The first gap of the optical superlattice −4 cos 4x − 10 cos 6x + 4 cos 8x

An atom on the infinite line has H = −d²/dx² + V with V = −4 cos 4x − 10 cos 6x + 4 cos 8x, of period π, in recoil units. Bound the gap between bands 1 and 2.

Bounds are rounded outwards (lower ones down, upper ones up). Percentages, and bounds on the gap for this V, come from the printed numbers.

V is even, so by Floquet theory gap n lies between the levels aₙ and bₙ that grow out of cos nx and sin nx. Here they are a₁ and b₁, of antiperiod π. Subdividing the period proves V ≥ v = −11.8, against −18 from the amplitudes alone.

a₁ is the lowest level among cos x, cos 3x, cos 5x, …, where
V cos x = −2 cos 3x − 7 cos 5x − 3 cos 7x + 2 cos 9x
V cos 3x = −2 cos x − 5 cos 3x + 2 cos 5x − 2 cos 7x − 5 cos 9x + 2 cos 11x
V cos 5x = −7 cos x + 2 cos 3x − 2 cos 9x − 5 cos 11x + 2 cos 13x
V cos 7x = −3 cos x − 2 cos 3x − 2 cos 11x − 5 cos 13x + 2 cos 15x
V cos 9x = 2 cos x − 5 cos 3x − 2 cos 5x − 2 cos 13x − 5 cos 15x + 2 cos 17x
Twice the mean of f(H − E)g, for f and g up to cos 9x, is the matrix

  [1 − E, −2, −7, −3, 2]
  [−2, 4 − E, 2, −2, −5]
  [−7, 2, 25 − E, 0, −2]
  [−3, −2, 0, 49 − E, 0]
  [2, −5, −2, 0, 81 − E]

At E = −1.506 its pivots in Gaussian elimination (exact in sign) are 2.51, 3.91, 3.66, −0.0758 and 78.2. As one is negative, min–max gives a₁ < −1.506. On the omitted waves H − E ≥ q² + v − E, where q ≥ 11 is the wave number. So the Schur complement is at least the matrix minus Σ uuᵀ/(q² + v − E), with u each wave's column of couplings. For the lower bound take E = −1.511:

omitted | u | denominator
cos 11x | (0, 2, −5, −2, 0) | 121 − 11.8 + 1.511 = 110.711
cos 13x | (0, 0, 2, −5, −2) | 169 − 11.8 + 1.511 = 158.711
cos 15x | (0, 0, 0, 2, −5) | 225 − 11.8 + 1.511 = 214.711
cos 17x | (0, 0, 0, 0, 2) | 289 − 11.8 + 1.511 = 278.711

The entries that change are
(2, 2): 5.511 − 4/110.711 ≈ 5.474870
(2, 3): 2 + 10/110.711 ≈ 2.090325
(2, 4): −2 + 4/110.711 ≈ −1.963870
(3, 3): 26.511 − 25/110.711 − 4/158.711 ≈ 26.259984
(3, 4): 0 − 10/110.711 + 10/158.711 ≈ −0.027318
(3, 5): −2 + 4/158.711 ≈ −1.974797
(4, 4): 50.511 − 4/110.711 − 25/158.711 − 4/214.711 ≈ 50.298721
(4, 5): 0 − 10/158.711 + 10/214.711 ≈ −0.016433
(5, 5): 82.511 − 4/158.711 − 25/214.711 − 4/278.711 ≈ 82.355010

The pivots become 2.51, 3.88, 3.62, 0.0108 and 63.2. As none is negative, a₁ ≥ −1.511.

b₁ is the lowest level among sin x, sin 3x, sin 5x, …, where
V sin x = 2 sin 3x + 3 sin 5x − 7 sin 7x + 2 sin 9x
V sin 3x = 2 sin x + 5 sin 3x − 2 sin 5x − 2 sin 7x − 5 sin 9x + 2 sin 11x
V sin 5x = 3 sin x − 2 sin 3x − 2 sin 9x − 5 sin 11x + 2 sin 13x
V sin 7x = −7 sin x − 2 sin 3x − 2 sin 11x − 5 sin 13x + 2 sin 15x
V sin 9x = 2 sin x − 5 sin 3x − 2 sin 5x − 2 sin 13x − 5 sin 15x + 2 sin 17x
Up to sin 9x the matrix is

  [1 − E, 2, 3, −7, 2]
  [2, 14 − E, −2, −2, −5]
  [3, −2, 25 − E, 0, −2]
  [−7, −2, 0, 49 − E, 0]
  [2, −5, −2, 0, 81 − E]

At E = −0.706 its pivots are 1.71, 12.4, 18.0, 5.21 and −0.581. As one is negative, b₁ < −0.706. For the lower bound take E = −0.713:

omitted | u | denominator
sin 11x | (0, 2, −5, −2, 0) | 121 − 11.8 + 0.713 = 109.913
sin 13x | (0, 0, 2, −5, −2) | 169 − 11.8 + 0.713 = 157.913
sin 15x | (0, 0, 0, 2, −5) | 225 − 11.8 + 0.713 = 213.913
sin 17x | (0, 0, 0, 0, 2) | 289 − 11.8 + 0.713 = 277.913

The entries that change are
(2, 2): 14.713 − 4/109.913 ≈ 14.67661
(2, 3): −2 + 10/109.913 ≈ −1.90902
(2, 4): −2 + 4/109.913 ≈ −1.96361
(3, 3): 25.713 − 25/109.913 − 4/157.913 ≈ 25.46022
(3, 4): 0 − 10/109.913 + 10/157.913 ≈ −0.02766
(3, 5): −2 + 4/157.913 ≈ −1.97467
(4, 4): 49.713 − 4/109.913 − 25/157.913 − 4/213.913 ≈ 49.49959
(4, 5): 0 − 10/157.913 + 10/213.913 ≈ −0.01658
(5, 5): 81.713 − 4/157.913 − 25/213.913 − 4/277.913 ≈ 81.55641

The pivots become 1.71, 12.3, 17.8, 5.23 and 0.615. As none is negative, b₁ ≥ −0.713.

So 0.793 ≤ b₁ − a₁ ≤ 0.805. With other numbers of waves in each sector:

waves | a₁ | b₁ | uncertainty/gap | time
1 | [−4.5, 1.1] | [−4.1, 1.1] | 1352% | 2 ms
2 | [−2.6, 0.1] | [−1.3, 0.7] | 588% | 2 ms
3 | [−1.58, −1.28] | [−1.0, 0.3] | 200% | 2 ms
4 | [−1.5110, −1.5063] | [−0.74, −0.60] | 18% | 2 ms
5 | [−1.5110, −1.5063] | [−0.7123, −0.7067] | 1.3% | 2 ms
6 | [−1.51052, −1.51034] | [−0.7123, −0.7067] | 0.72% | 2 ms
7 | [−1.510508, −1.510433] | [−0.71191, −0.71096] | 0.13% | 2 ms
8 | [−1.5105040, −1.5105004] | [−0.711855, −0.711830] | 0.0036% | 2 ms
9 | [−1.51050387, −1.51050311] | [−0.7118537, −0.7118513] | 0.00040% | 3 ms

The gap therefore lies in [0.79864941, 0.79865257].

A band's Wannier function is centred on x = 0 if its two edges have the same parity, and on π/2 otherwise (Kohn, Zak). Certified with up to 24 waves, and rounded outwards:

band | bottom | top | centre
1 | a₀ ≥ −1.94 | a₁ ≤ −1.51 | 0
2 | b₁ ≥ −0.72 | a₂ ≤ 0.25 | π/2
3 | b₂ ≥ 2.82 | a₃ ≤ 3.73 | π/2

Changing one amplitude:

amplitude of cos 8x | a₁ − b₁
−4 | [−3.36, −3.35]
0 | [−2.07, −2.06]
2 | [−1.43, −1.42]
4 | [−0.799, −0.798]
8 | [0.372, 0.373]
12 | [1.35, 1.36]

The change of sign proves that gap 1 closes for some amplitude between 4 and 8.